# Superexchange as a rigorous lower bound: 5 electrons in 4 orbitals of the radical [CH]=NC with its N–C3 bond stretched to 2.90 Å

The radical C₂H₄N (SMILES [CH]=NC, with its heavy atoms numbered from the left), with its N–C3 bond stretched from 1.42 to 2.90 Å. Bond lengths in Å: C1–N 1.23. We keep 5 electrons in 4 atom-centred combinations of ROHF/6-31G orbitals of the doublet, and freeze the other 18. They are 1 = sp(N), 2 = sp(C1), 3 = p(N), 4 = sp(C3). Only the Coulomb integrals (pp|qq) and the larger exchange integrals (pq|pq) are kept, and the mean field of the others is included in h.

H = Σ h_pq E_pq + ½ Σ (pq|rs) (E_pq E_rs − δ_qr E_ps), where E_pq = a†_p↑ a_q↑ + a†_p↓ a_q↓. It is defined by these rounded integrals, in millihartree, with h_pq = h_qp and (pq|rs) = (qp|rs) = (rs|pq). Any others are zero.
h11 = −2530, h22 = −1615, h33 = −2232, h44 = −1218, h12 = 15, h13 = 13, h14 = −40, h23 = −161, h24 = 5, h34 = −33
(11|11) = 779, (11|22) = 296, (11|33) = 669, (11|44) = 227, (22|22) = 647, (22|33) = 346, (22|44) = 153, (33|33) = 746, (33|44) = 209, (44|44) = 601
(13|13) = 101

Proved bounds are rounded outwards, and the gaps between them come from the printed numbers. Means, estimates and other approximate numbers below are rounded one at a time, so a list of them can miss its exact total in the last digit, and one that shows as zero may just be small. The bounds and gains that are used to compare choices come from unrounded coefficients, so a proof with rounded ones can differ from them. Choices that are combined are tuned again together, so their gains do not simply add.

The aim is to bound the lowest energy E of 5 electrons from below, starting from the limit of weak hopping. Write n_p = E_pp, T_pq = E_pq + E_qp and S_p for the spin in orbital p, with numbers in place of subscripts, as in T12.

## Charges, spins and hops

An exchange integral K = (pq|pq) contributes −2K S_p·S_q − ½ K n_p n_q, and also moves a pair between the occupations (n_p, n_q) = (2, 0) and (0, 2) with the amplitude K. Adding K to the energy of each of those two makes that pair hopping a square. Dropping these squares leaves
H ≥ D + 15 T12 + 13 T13 − 40 T14 − 161 T23 + 5 T24 − 33 T34 − 202 S1·S3,
where D depends only on the occupations. It is Σ h_pp n_p, plus (pp|pp) for each doubly occupied orbital, plus ((pp|qq) − ½ K) n_p n_q for each p < q, less K where they hold (2, 0) or (0, 2).

Writing the occupations of orbitals 1 to 4 in a row, D is lowest for 2111, where it is −6355. If the hops t T_pq between two singly occupied orbitals lead to occupations that are higher by Δ and Δ′, second-order perturbation theory lowers their singlet by J ≈ 2t²/Δ + 2t²/Δ′. That is Anderson's superexchange, which is an estimate and not a bound.

| hop | t | rise in D | estimated J |
| --- | --- | --- | --- |
| T12 | 15 | 436.5 (to 1211) | none |
| T13 | 13 | 297 (to 1121) | none |
| T14 | −40 | 581.5 (to 1112) | none |
| T23 | −161 | 116 (to 2201), 484 (to 2021) | 554.0 |
| T24 | 5 | 372 (to 2210), 570 (to 2012) | 0.2 |
| T34 | −33 | 499 (to 2120), 329 (to 2102) | 11.0 |

## A trial state

H is small enough to diagonalize numerically, so we use the ground state to choose the total spin and up to six ways to pair the spins. Start from a spin state Φ with the occupations 2111, creating the electrons in the order of their orbitals. A bracket [pq] means that the spins of p and q are ↑↓ − ↓↑, and any other lone spin is up. Then mix in the hops, with amplitudes that are tuned between 0 and twice the estimate −t/Δ, and rounded:
Φ = [23]
X = −0.07 E21 − 0.07 E31 + 0.07 E41 + 0.51 E23 + 0.31 E32 − 0.03 E24 + 0.08 E34 + 0.07 E43
ψ = (1 + X + X²/2) Φ
Summing exactly over its determinants gives, for the main couplings and hops,
⟨S2·S3⟩ ≈ −0.53
⟨T23⟩ ≈ 1.76
The hops contribute −292.9 to its energy and the rest of H −6267.1, both rounded up, so E ≤ −6560.0.

## Completing the square on each hop

When orbitals p and q hold two electrons, T_pq connects only their singlet |s⟩ to |20⟩ and |02⟩, each with the amplitude √2. For any α, α′ > 0 take the vectors x = α|20⟩ + √2 t|s⟩ and y = α′|02⟩ + √2 t|s⟩. The nonnegative operator xx†/α + yy†/α′ is then that part of t T_pq, plus α|20⟩⟨20| + α′|02⟩⟨02| + J|s⟩⟨s|. When they hold one or three electrons, T_pq has the eigenvalues ±1, so t T_pq + |t| ≥ 0. Altogether,
t T_pq ≥ −F(n_p, n_q) − J |s⟩⟨s|, with J = 2t²/α + 2t²/α′,
where F(2, 0) = α, F(0, 2) = α′, F = |t| when n_p + n_q is odd, and F = 0 otherwise. On singly occupied orbitals |s⟩⟨s| = ¼ − S_p·S_q.

A larger α gives a smaller J, but it is taken from the energy of the ionic occupations, which mustn't sink below the rest. So α can be about Δ, less |t| for each other hop that the transfer leaves with an odd number of electrons, plus the spin energy that the transfer destroys. Occupations with two transfers limit the sum of two α, and at a fixed sum, Σ t²/α is least with each α in proportion to |t|. These values were tuned numerically, and each J is rounded up. To allow for rounding, the tuning for a proof keeps 1.5 millihartree to spare on all the occupations but those of Φ.

| hop | Σ of the sizes of the other hops at its ends | α | α′ | J |
| --- | --- | --- | --- | --- |
| T12 | 219 | 3.1 | 151 | 148.2 |
| T13 | 249 | 1.1 | 142 | 309.7 |
| T14 | 66 | 82 | 179 | 57 |
| T23 | 66 | 319 | 685 | 238.2 |
| T24 | 249 | 74 | 18 | 3.5 |
| T34 | 219 | 498 | 410 | 9.7 |

A hop that has an odd number of electrons in 2111 itself would lose a whole |t| there. But its two values of F need only have a product of at least t², so move most of the cost to the other side:
T12: F(1, 2) = 305 and F(2, 1) = 0.8
T13: F(1, 2) = 67 and F(2, 1) = 2.6
T14: F(1, 2) = 261 and F(2, 1) = 6.2

Now H is at least D − Σ F plus spin terms. These are −J/4 for each hop whose orbitals are both singly occupied, and the Heisenberg model
148.2 S1·S2 + 107.7 S1·S3 + 57 S1·S4 + 238.2 S2·S3 + 3.5 S2·S4 + 9.7 S3·S4

## Bounding the spins

In 2111 only orbitals 2, 3 and 4 have spins, so concentrate on the couplings among those, and bound each of the others by itself. Each S_p·S_q lies between −¾ and ¼, which gives about −188.6. But a spin can't satisfy all its couplings at once, so split the model into clusters and bound each whole. Three spins with the couplings a, b and c have their lowest doublet at −(a + b + c)/4 − ½ √(a² + b² + c² − ab − bc − ca), because adding (a + b + c)/4 leaves an operator whose square is constant on doublets.

- 238.2 S2·S3 + 3.5 S2·S4 + 9.7 S3·S4 has a, b, c = 238.2, 3.5, 9.7, so the lowest doublet is near −178.7 and the state with all spins up near 62.9. It is at least −178.7.

With −J/4 for each hop between lone spins, summed and rounded down, the spin terms in 2111 are at least −178.7 − 62.9 = −241.6.

## Checking the occupations

An empty or doubly occupied orbital has no spin, so it drops out of its clusters, and what is left of each is bounded in the same way, rounding down. What remains is a classical problem: to find the lowest total among the 16 ways to occupy the orbitals. The closest contenders are these.

| occupations | D − D(2111) | Σ F | spin terms, at least | total |
| --- | --- | --- | --- | --- |
| 2111 | 0 | 9.6 | −241.6 | −251.2 |
| 2201 | 116 | 364.3 | 0 | −248.3 |
| 2102 | 329 | 577.9 | 0 | −248.9 |
| 1211 | 436.5 | 471 | −225 | −259.5 |
| 2021 | 484 | 732.3 | 0 | −248.3 |
| 2120 | 499 | 746.8 | 0 | −247.8 |
| 1112 | 581.5 | 299 | −544.8 | −262.3 |
| 1220 | 737 | 984 | 0 | −247 |
| 1022 | 799 | 1046 | 0 | −247 |
| 1202 | 1065 | 1308 | 0 | −243 |

The other 6 have totals of at least −172.9. Hence E ≥ −6355 − 262.3 = −6617.3.

The lower bound is at most 57.3 below the upper bound. Evaluating each nonnegative part in ψ shows where that slack lies.

| part | slack |
| --- | --- |
| the squares for T23 | 6.5 |
| the squares for the weaker hops | 16.8 |
| the squares for pair hopping | 20.9 |
| the bounds on the spin terms | 0.5 |
| occupations whose total isn't the lowest | 12.6 |

## Letting α depend on the other orbitals

A transfer can cost much less once other electrons have moved, and a single α has to respect the cheapest case. The least rise in D for each of the main hops between lone spins, first from 2111 and then from any occupations with one electron at each of its ends, is: T23, 116 and 116; T24, 372 and 372; T34, 329 and 300.5.

The other orbitals' occupations commute with T_pq, so its squares may depend on them. When they differ from those in 2111, use other values β and β′ in place of α and α′. The singlet then costs 2t²/β + 2t²/β′, and any excess over J, rounded up, becomes F(1, 1).

With everything optimized again and nothing rounded, the bound would be about −6604.9 without any β. From there, using β for one hop would gain (computed, not proved): T23, 2.5; T24, 0.9; T34, 0.1. Doing it for all of these would gain 3.6. That is too little of the gap of 57.3 to be worth a second proof.

## Result

So −6617.3 ≤ E ≤ −6560.0 is proved for this Hamiltonian. The window is 57.3 millihartree wide. Diagonalizing in floating point gives E ≈ −6562.1, which isn't part of the proof.

# The same method for two S–H σ bonds and one lone pair of hydrogen sulfide with its S–H2 and S–H3 bonds stretched to 2.30 Å

Hydrogen sulfide (H₂S, SMILES S), with its S–H2 and S–H3 bonds stretched from 1.33 to 2.30 Å. We keep 6 electrons in 5 atom-centred combinations of RHF/cc-pVDZ orbitals, and freeze the other 12. They are 1 = px(S), 2 = p(S→H2), 3 = s(H2), 4 = p(S→H3), 5 = s(H3). Only the Coulomb integrals (pp|qq) and the larger exchange integrals (pq|pq) are kept, and the mean field of the others is included in h.

H = Σ h_pq E_pq + ½ Σ (pq|rs) (E_pq E_rs − δ_qr E_ps), where E_pq = a†_p↑ a_q↑ + a†_p↓ a_q↓. It is defined by these rounded integrals, in units of 10 millihartree, with h_pq = h_qp and (pq|rs) = (qp|rs) = (rs|pq). Any others are zero.
h11 = −216, h22 = −220, h33 = −159, h44 = −220, h55 = −159, h23 = −8, h24 = −1, h25 = −1, h34 = −1, h35 = −1, h45 = −8
(11|11) = 48, (11|22) = 42, (11|33) = 22, (11|44) = 42, (11|55) = 22, (22|22) = 49, (22|33) = 26, (22|44) = 42, (22|55) = 22, (33|33) = 66, (33|44) = 22, (33|55) = 16, (44|44) = 49, (44|55) = 26, (55|55) = 66
(12|12) = 3, (14|14) = 3, (24|24) = 3

The aim is to bound the lowest energy E of 6 electrons from below, starting from the limit of weak hopping.

## Charges, spins and hops

An exchange integral K = (pq|pq) contributes −2K S_p·S_q − ½ K n_p n_q, and also moves a pair between the occupations (n_p, n_q) = (2, 0) and (0, 2) with the amplitude K. Adding K to the energy of each of those two makes that pair hopping a square. Dropping these squares leaves
H ≥ D − 8 T23 − T24 − T25 − T34 − T35 − 8 T45 − 6 S1·S2 − 6 S1·S4 − 6 S2·S4,
where D depends only on the occupations. It is Σ h_pp n_p, plus (pp|pp) for each doubly occupied orbital, plus ((pp|qq) − ½ K) n_p n_q for each p < q, less K where they hold (2, 0) or (0, 2).

Writing the occupations of orbitals 1 to 5 in a row, D is lowest for 21111, where it is −739.5.

| hop | t | rise in D | estimated J |
| --- | --- | --- | --- |
| T23 | −8 | 23.5 (to 22011), 36.5 (to 20211) | 8.95 |
| T24 | −1 | 2.5 (to 22101), 2.5 (to 20121) | 1.60 |
| T25 | −1 | 27.5 (to 22110), 40.5 (to 20112) | 0.12 |
| T34 | −1 | 40.5 (to 21201), 27.5 (to 21021) | 0.12 |
| T35 | −1 | 50 (to 21210), 50 (to 21012) | 0.08 |
| T45 | −8 | 23.5 (to 21120), 36.5 (to 21102) | 8.95 |

## A trial state

H is small enough to diagonalize numerically, so we use the ground state to choose the total spin and up to six ways to pair the spins. Start from a spin state Φ with the occupations 21111, creating the electrons in the order of their orbitals. A bracket [pq] means that the spins of p and q are ↑↓ − ↓↑. Then mix in the hops, with amplitudes that are tuned between 0 and twice the estimate −t/Δ, and rounded:
Φ = 5[23][45] − [24][35]
X = 0.3 E23 + 0.2 E32 + 0.03 E24 + 0.03 E42 + 0.02 E25 + 0.02 E52 + 0.02 E34 + 0.02 E43 + 0.02 E35 + 0.02 E53 + 0.3 E45 + 0.2 E54
ψ = (1 + X + X²/2) Φ
Summing exactly over its determinants gives, for the main couplings and hops,
⟨S2·S3⟩ ≈ −0.62, ⟨S2·S4⟩ ≈ 0.09, ⟨S4·S5⟩ ≈ −0.62
⟨T23⟩ ≈ 1.38, ⟨T45⟩ ≈ 1.38
The hops contribute −22.244 to its energy and the rest of H −731.349, both rounded up, so E ≤ −753.59.

## Completing the square on each hop

These values were tuned numerically, and each J is rounded up.

| hop | Σ of the sizes of the other hops at its ends | α | α′ | J |
| --- | --- | --- | --- | --- |
| T23 | 4 | 29 | 31 | 8.55 |
| T24 | 18 | 0.5 | 0.5 | 8 |
| T25 | 18 | 4.6 | 21 | 0.54 |
| T34 | 18 | 21 | 4.6 | 0.54 |
| T35 | 18 | 2.9 | 2.9 | 1.38 |
| T45 | 4 | 29 | 31 | 8.55 |

Now H is at least D − Σ F plus spin terms. These are −J/4 for each hop whose orbitals are both singly occupied, and the Heisenberg model
−6 S1·S2 − 6 S1·S4 + 8.55 S2·S3 + 2 S2·S4 + 0.54 S2·S5 + 0.54 S3·S4 + 1.38 S3·S5 + 8.55 S4·S5

## Bounding the spins

In 21111 only orbitals 2, 3, 4 and 5 have spins, so concentrate on the couplings among those, and bound each of the others by itself. Each S_p·S_q lies between −¾ and ¼, which gives about −16.17. But a spin can't satisfy all its couplings at once, so split the model into clusters and bound each whole. The formula for three spins also gives the lowest singlet of four spins, with a, b, c = J12 + J34, J13 + J24, J14 + J23 in terms of their couplings. Every level of four spins that isn't a singlet appears among the four states with one spin down.

- 8.55 S2·S3 + 2 S2·S4 + 0.54 S2·S5 + 0.54 S3·S4 + 1.38 S3·S5 + 8.55 S4·S5 has a, b, c = 17.1, 3.38, 1.08, so the lowest singlet is near −12.89, the lowest state with one spin down near −4.86 and the state with all spins up near 5.39. It is at least −12.9.

With −J/4 for each hop between lone spins, summed and rounded down, the spin terms in 21111 are at least −12.9 − 6.89 = −19.79.

## Checking the occupations

What remains is a classical problem: to find the lowest total among the 45 ways to occupy the orbitals. The closest contenders are these.

| occupations | D − D(21111) | Σ F | spin terms, at least | total |
| --- | --- | --- | --- | --- |
| 21111 | 0 | 0 | −19.79 | −19.79 |
| 12111 and one more with the same numbers | 1 | 10 | −10.55 | −19.55 |
| 22101 and one more with the same numbers | 2.5 | 18.5 | −1.39 | −17.39 |
| 02121 | 3.5 | 18 | −1.39 | −15.89 |
| 22011 and one more with the same numbers | 23.5 | 33 | −8.56 | −18.06 |
| 12120 and one more with the same numbers | 24.5 | 43.6 | 0 | −19.1 |
| 22002 and one more with the same numbers | 44.5 | 63.4 | 0 | −18.9 |
| 20202 | 85.5 | 104 | 0 | −18.5 |

The other 32 have totals of at least −7.7. Hence E ≥ −739.5 − 19.79 = −759.29.

The lower bound is at most 5.70 below the upper bound.

| part | slack |
| --- | --- |
| the squares for T23 | 0.51 |
| the squares for T45 | 0.51 |
| the squares for the weaker hops | 2.39 |
| the squares for pair hopping | 0.32 |
| the bounds on the spin terms | 0.53 |
| occupations whose total isn't the lowest | 1.44 |

## Letting α depend on the other orbitals

The least rise in D for each of the main hops between lone spins, first from 21111 and then from any occupations with one electron at each of its ends, is: T23, 23.5 and 8; T24, 2.5 and −5.5; T25, 27.5 and 12; T34, 27.5 and 12; T35, 50 and 42; T45, 23.5 and 8.

The other orbitals' occupations commute with T_pq, so its squares may depend on them. When they differ from those in 21111, use other values β and β′ in place of α and α′.

With everything optimized again and nothing rounded, the bound would be about −758.96 without any β. From there, using β for one hop would gain (computed, not proved): T23, 0.02; T24, 0.05; T25, 0.00; T34, 0.00; T35, 0.00; T45, 0.02. Doing it for all of these would gain 0.05. That is too little of the gap of 5.70 to be worth a second proof.

## Result

So −759.29 ≤ E ≤ −753.59 is proved for this Hamiltonian. The window is 5.70 wide (about 57 millihartree). Diagonalizing in floating point gives E ≈ −753.76, which isn't part of the proof.

# The same method for the π electrons of acrolein with its C1–C2 bond stretched to 1.85 Å

Acrolein (C₃H₄O, SMILES C=CC=O, with its heavy atoms numbered from the left), with its C1–C2 bond stretched from 1.33 to 1.85 Å. Bond lengths in Å: C3–O 1.20. We keep 4 electrons in 4 atom-centred combinations of RHF/6-31G* orbitals, and freeze the other 26. They are 1 = p(C1), 2 = p(C2), 3 = p(C3), 4 = p(O). Only the Coulomb integrals (pp|qq) are kept, and the mean field of the others is included in h.

H = Σ h_pq E_pq + ½ Σ (pq|rs) (E_pq E_rs − δ_qr E_ps), where E_pq = a†_p↑ a_q↑ + a†_p↓ a_q↓. It is defined by these rounded integrals, in units of 10 millihartree, with h_pq = h_qp and (pq|rs) = (qp|rs) = (rs|pq). Any others are zero.
h11 = −91, h22 = −116, h33 = −127, h44 = −145, h12 = −7, h23 = −12, h24 = 2, h34 = −17
(11|11) = 58, (11|22) = 27, (11|33) = 18, (11|44) = 13, (22|22) = 59, (22|33) = 31, (22|44) = 21, (33|33) = 64, (33|44) = 38, (44|44) = 81

The aim is to bound the lowest energy E of 4 electrons from below, starting from the limit of weak hopping.

## Charges, spins and hops

H = D − 7 T12 − 12 T23 + 2 T24 − 17 T34,
where D depends only on the occupations. It is Σ h_pp n_p, plus (pp|pp) for each doubly occupied orbital, plus (pp|qq) n_p n_q for each p < q.

Writing the occupations of orbitals 1 to 4 in a row, D is lowest for 1111, where it is −331.

| hop | t | rise in D | estimated J |
| --- | --- | --- | --- |
| T12 | −7 | 35 (to 2011), 28 (to 0211) | 6.30 |
| T23 | −12 | 31 (to 1201), 30 (to 1021) | 18.89 |
| T24 | 2 | 74 (to 1210), 24 (to 1012) | 0.44 |
| T34 | −17 | 59 (to 1120), 10 (to 1102) | 67.60 |

## A trial state

H is small enough to diagonalize numerically, so we use the ground state to choose the total spin and up to six ways to pair the spins. Start from a spin state Φ with the occupations 1111, creating the electrons in the order of their orbitals. A bracket [pq] means that the spins of p and q are ↑↓ − ↓↑. Then mix in the hops, with amplitudes that are tuned between 0 and twice the estimate −t/Δ, and rounded:
Φ = 5[12][34] − [13][24]
X = 0.17 E12 + 0.26 E21 + 0.24 E23 + 0.34 E32 − 0.17 E42 + 0.25 E34 + 0.67 E43
ψ = (1 + X + X²/2) Φ
Summing exactly over its determinants gives, for the main couplings and hops,
⟨S2·S3⟩ ≈ −0.10, ⟨S3·S4⟩ ≈ −0.44
⟨T12⟩ ≈ 1.11, ⟨T23⟩ ≈ 0.62, ⟨T34⟩ ≈ 1.61
The hops contribute −42.67 to its energy and the rest of H −320.92, both rounded up, so E ≤ −363.59.

## Completing the square on each hop

These values were tuned numerically, and each J is rounded up.

| hop | Σ of the sizes of the other hops at its ends | α | α′ | J |
| --- | --- | --- | --- | --- |
| T12 | 14 | 30 | 20 | 8.17 |
| T23 | 26 | 24 | 35 | 20.23 |
| T24 | 36 | 48 | 30 | 0.44 |
| T34 | 14 | 65 | 31 | 27.54 |

Now H is at least D − Σ F plus spin terms. These are −J/4 for each hop whose orbitals are both singly occupied, and the Heisenberg model
8.17 S1·S2 + 20.23 S2·S3 + 0.44 S2·S4 + 27.54 S3·S4

## Bounding the spins

Each S_p·S_q lies between −¾ and ¼, which gives about −42.29. But a spin can't satisfy all its couplings at once, so split the model into clusters and bound each whole.

- 8.17 S1·S2 + 20.23 S2·S3 + 0.44 S2·S4 + 27.54 S3·S4 has a, b, c = 35.71, 0.44, 20.23, so the lowest singlet is near −29.41, the lowest state with one spin down near −22.68 and the state with all spins up near 14.10. It is at least −29.41.

With −J/4 for each hop between lone spins, summed and rounded down, the spin terms in 1111 are at least −29.41 − 14.1 = −43.51.

## Checking the occupations

What remains is a classical problem: to find the lowest total among the 19 ways to occupy the orbitals. The closest contenders are these.

| occupations | D − D(1111) | Σ F | spin terms, at least | total |
| --- | --- | --- | --- | --- |
| 1111 | 0 | 0 | −43.51 | −43.51 |
| 1102 | 10 | 45 | −8.18 | −43.18 |
| 1012 | 24 | 66 | 0 | −42 |
| 0202 | 33 | 75 | 0 | −42 |
| 2002 | 50 | 91 | 0 | −41 |
| 2020 | 89 | 130 | 0 | −41 |
| 0220 | 92 | 133 | 0 | −41 |

The other 12 have totals of at least −36.55. Hence E ≥ −331 − 43.51 = −374.51.

The lower bound is at most 10.92 below the upper bound.

| part | slack |
| --- | --- |
| the squares for T12 | 1.61 |
| the squares for T23 | 3.75 |
| the squares for T24 | 2.16 |
| the squares for T34 | 1.12 |
| the bounds on the spin terms | 0.20 |
| occupations whose total isn't the lowest | 2.07 |
| rounding of the total and of the rows above | 0.01 |

## Letting α depend on the other orbitals

The least rise in D for each of the main hops between lone spins, first from 1111 and then from any occupations with one electron at each of its ends, is: T12, 28 and 23; T23, 30 and 4; T24, 24 and 3; T34, 10 and 5.

The other orbitals' occupations commute with T_pq, so its squares may depend on them. When they differ from those in 1111, use other values β and β′ in place of α and α′.

With everything optimized again and nothing rounded, the bound would be about −374.01 without any β. From there, using β for one hop would gain (computed, not proved): T12, 1.22; T23, 3.78; T24, 0.00; T34, 1.85. Doing it for all of these would gain 3.78. A hop can help with others though not alone, so start from all of them, and leave out each in turn, smallest gain first, if nine tenths of that total remains. Do it for T23.

| hop | α | α′ | J | β, β′ and F(1, 1) |
| --- | --- | --- | --- | --- |
| T12 | 32 | 25 | 6.99 | none |
| T23 | 44 | 43 | 13.25 | 18, 18, 18.75 |
| T24 | 28 | 27 | 0.59 | none |
| T34 | 77 | 28 | 28.15 | none |

The clusters become
- 6.99 S1·S2 + 13.25 S2·S3 + 0.59 S2·S4 + 28.15 S3·S4 has a, b, c = 35.14, 0.59, 13.25, so the lowest singlet is near −27.38, the lowest state with one spin down near −20.87 and the state with all spins up near 12.25. It is at least −27.39.

With −J/4 for each hop between lone spins, summed and rounded down, the spin terms in 1111 are at least −27.39 − 12.25 = −39.64.

| occupations | D − D(1111) | Σ F | spin terms, at least | total |
| --- | --- | --- | --- | --- |
| 1111 | 0 | 0 | −39.64 | −39.64 |
| 1102 | 10 | 42 | −7 | −39 |
| 1012 | 24 | 63 | 0 | −39 |
| 0211 | 28 | 39 | −28.16 | −39.16 |
| 1021 | 30 | 69 | 0 | −39 |
| 1201 | 31 | 70 | 0 | −39 |
| 0202 | 33 | 71 | 0 | −38 |
| 2011 | 35 | 46 | −28.16 | −39.16 |
| 1120 | 59 | 91 | −7 | −39 |
| 2020 | 89 | 127 | 0 | −38 |

The other 9 have totals of at least −38. Hence E ≥ −331 − 39.64 = −370.64.

The lower bound is at most 7.05 below the upper bound.

| part | slack |
| --- | --- |
| the squares for T12 | 1.07 |
| the squares for T23 | 2.35 |
| the squares for T24 | 1.93 |
| the squares for T34 | 1.14 |
| the bounds on the spin terms | 0.01 |
| occupations whose total isn't the lowest | 0.54 |
| rounding of the total and of the rows above | 0.01 |

## Result

So −370.64 ≤ E ≤ −363.59 is proved for this Hamiltonian. The window is 7.05 wide (about 71 millihartree). Diagonalizing in floating point gives E ≈ −364.52, which isn't part of the proof.